The saturation field of a Heisenberg magnet on an open ladder of three rungs

Site i has spin sᵢ and spin vector Sᵢ (ħ = 1). When −BΣᵢ Sᵢᶻ is added, the fully polarized state is a ground state exactly when B ≥ B*. Enclose B* for
  (a) H = S₁·S₂ + S₁·S₃ + S₂·S₄ + S₃·S₄ + S₃·S₅ + S₄·S₆ + S₅·S₆, with all spins 1/2
  (b) H = S₁·S₂ + S₁·S₃ + S₂·S₄ + S₃·S₄ + S₃·S₅ + S₄·S₆ + S₅·S₆, with spin 1 on sites 1, 2, 5 and 6; 1/2 on sites 3 and 4
  (c) H = 3S₁·S₂ + 2S₁·S₃ + 2S₂·S₄ + S₃·S₄ + 2S₃·S₅ + 2S₄·S₆ + 3S₅·S₆, with all spins 3/2
  (d) H = S₁·S₂ + S₁·S₃ + S₂·S₄ + S₃·S₄ + S₃·S₅ + S₄·S₆ + S₅·S₆, with all spins 1

Bounds are rounded outwards (lower ones down, upper ones up). Percentages come from the rounded numbers as printed.

(a) Put nᵢ = sᵢ − Sᵢᶻ ≥ 0 and let J be the couplings. Counted from the polarized state, the energy is Σ Jnᵢnⱼ + Σ (B − Σⱼ Jsⱼ)nᵢ plus the transverse exchange. With |A|² = A†A, that exchange is the cross part of W/2, where
  W = (1/3)|3S₁⁺ + S₂⁺ + S₃⁺|² + (1/3)|S₃⁺ + 3S₅⁺ + S₆⁺|² + (1/24)|8S₂⁺ − S₃⁺ + 3S₄⁺|² + (1/24)|−S₃⁺ + 3S₄⁺ + 8S₆⁺|² + (5/4)|S₃⁺ + S₄⁺|².
The rest of W is Σ κᵢSᵢ⁻Sᵢ⁺, and Sᵢ⁻Sᵢ⁺ = nᵢ(2sᵢ + 1 − nᵢ) ≤ 2sᵢnᵢ. Both W and Σ Jnᵢnⱼ are nonnegative and can be dropped. So no number of flips lowers the energy once B ≥ Σⱼ Jsⱼ + κᵢsᵢ at every site:
site | Σⱼ Jsⱼ | κᵢ | field
1 | 1 | 3 | 5/2
2 | 1 | 1/3 + 8/3 = 3 | 5/2
3 | 3/2 | 1/3 + 1/3 + 1/24 + 1/24 + 5/4 = 2 | 5/2
4 | 3/2 | 3/8 + 3/8 + 5/4 = 2 | 5/2
5 | 1 | 3 | 5/2
6 | 1 | 1/3 + 8/3 = 3 | 5/2
So B* ≤ 5/2.

One magnon, made by Σ uᵢSᵢ⁻, lowers the energy if B < Σ Jsᵢsⱼ(uᵢ − uⱼ)²/Σ sᵢuᵢ². With u = (−1, 1, 2, −2, −1, 1),
  B* ≥ [(1/2)·2² + 3² + (1/4)·4²]/[2·1² + 2²] = 5/2 = 2.5. The bounds meet, so B* = 5/2 = 2.5.

(b) Now
  W = (1/10)|5S₁⁺ + 2S₂⁺ + 2S₃⁺|² + (1/10)|2S₃⁺ + 5S₅⁺ + 2S₆⁺|² + (1/210)|21S₂⁺ − 4S₃⁺ + 10S₄⁺|² + (1/210)|−4S₃⁺ + 10S₄⁺ + 21S₆⁺|² + (1/903)|43S₃⁺ + 29S₄⁺|² + (48/43)|S₄⁺|².
It is enough that B reach these fields:
site | Σⱼ Jsⱼ | κᵢ | field
1 | 3/2 | 5/2 | 4
2 | 3/2 | 2/5 + 21/10 = 5/2 | 4
3 | 5/2 | 2/5 + 2/5 + 8/105 + 8/105 + 43/21 = 3 | 4
4 | 5/2 | 10/21 + 10/21 + 841/903 + 48/43 = 3 | 4
5 | 3/2 | 5/2 | 4
6 | 3/2 | 2/5 + 21/10 = 5/2 | 4
So B* ≤ 4.

With u = (−2, 2, 5, −5, −2, 2),
  B* ≥ [2·4² + 2·7² + (1/4)·10²]/[4·2² + 5²] = 155/41 ≥ 3.7804.

Hence 3.7804 ≤ B* ≤ 4, a gap of 5.8% of the lower bound. Numerically (uncertified) B* ≈ 3.7808, so the upper bound has over 99% of the slack.

(c) Now
  W = (1/5)|5S₁⁺ + 3S₂⁺ + 2S₃⁺|² + (1/5)|2S₃⁺ + 5S₅⁺ + 3S₆⁺|² + (1/20)|8S₂⁺ − 3S₃⁺ + 5S₄⁺|² + (1/20)|−3S₃⁺ + 5S₄⁺ + 8S₆⁺|² + (5/2)|S₃⁺ + S₄⁺|².
It is enough that B reach these fields:
site | Σⱼ Jsⱼ | κᵢ | field
1 | 15/2 | 5 | 15
2 | 15/2 | 9/5 + 16/5 = 5 | 15
3 | 15/2 | 4/5 + 4/5 + 9/20 + 9/20 + 5/2 = 5 | 15
4 | 15/2 | 5/4 + 5/4 + 5/2 = 5 | 15
5 | 15/2 | 5 | 15
6 | 15/2 | 9/5 + 16/5 = 5 | 15
So B* ≤ 15.

With u = (1, −1, −1, 1, 1, −1),
  B* ≥ [(135/4)·2²]/[9·1²] = 15. The bounds meet, so B* = 15.

(d) Now
  W = (1/3)|3S₁⁺ + S₂⁺ + S₃⁺|² + (1/3)|S₃⁺ + 3S₅⁺ + S₆⁺|² + (1/24)|8S₂⁺ − S₃⁺ + 3S₄⁺|² + (1/24)|−S₃⁺ + 3S₄⁺ + 8S₆⁺|² + (5/4)|S₃⁺ + S₄⁺|².
It is enough that B reach these fields:
site | Σⱼ Jsⱼ | κᵢ | field
1 | 2 | 3 | 5
2 | 2 | 1/3 + 8/3 = 3 | 5
3 | 3 | 1/3 + 1/3 + 1/24 + 1/24 + 5/4 = 2 | 5
4 | 3 | 3/8 + 3/8 + 5/4 = 2 | 5
5 | 2 | 3 | 5
6 | 2 | 1/3 + 8/3 = 3 | 5
So B* ≤ 5.

With u = (−1, 1, 2, −2, −1, 1),
  B* ≥ [2·2² + 4·3² + 4²]/[4·1² + 2·2²] = 5. The bounds meet, so B* = 5.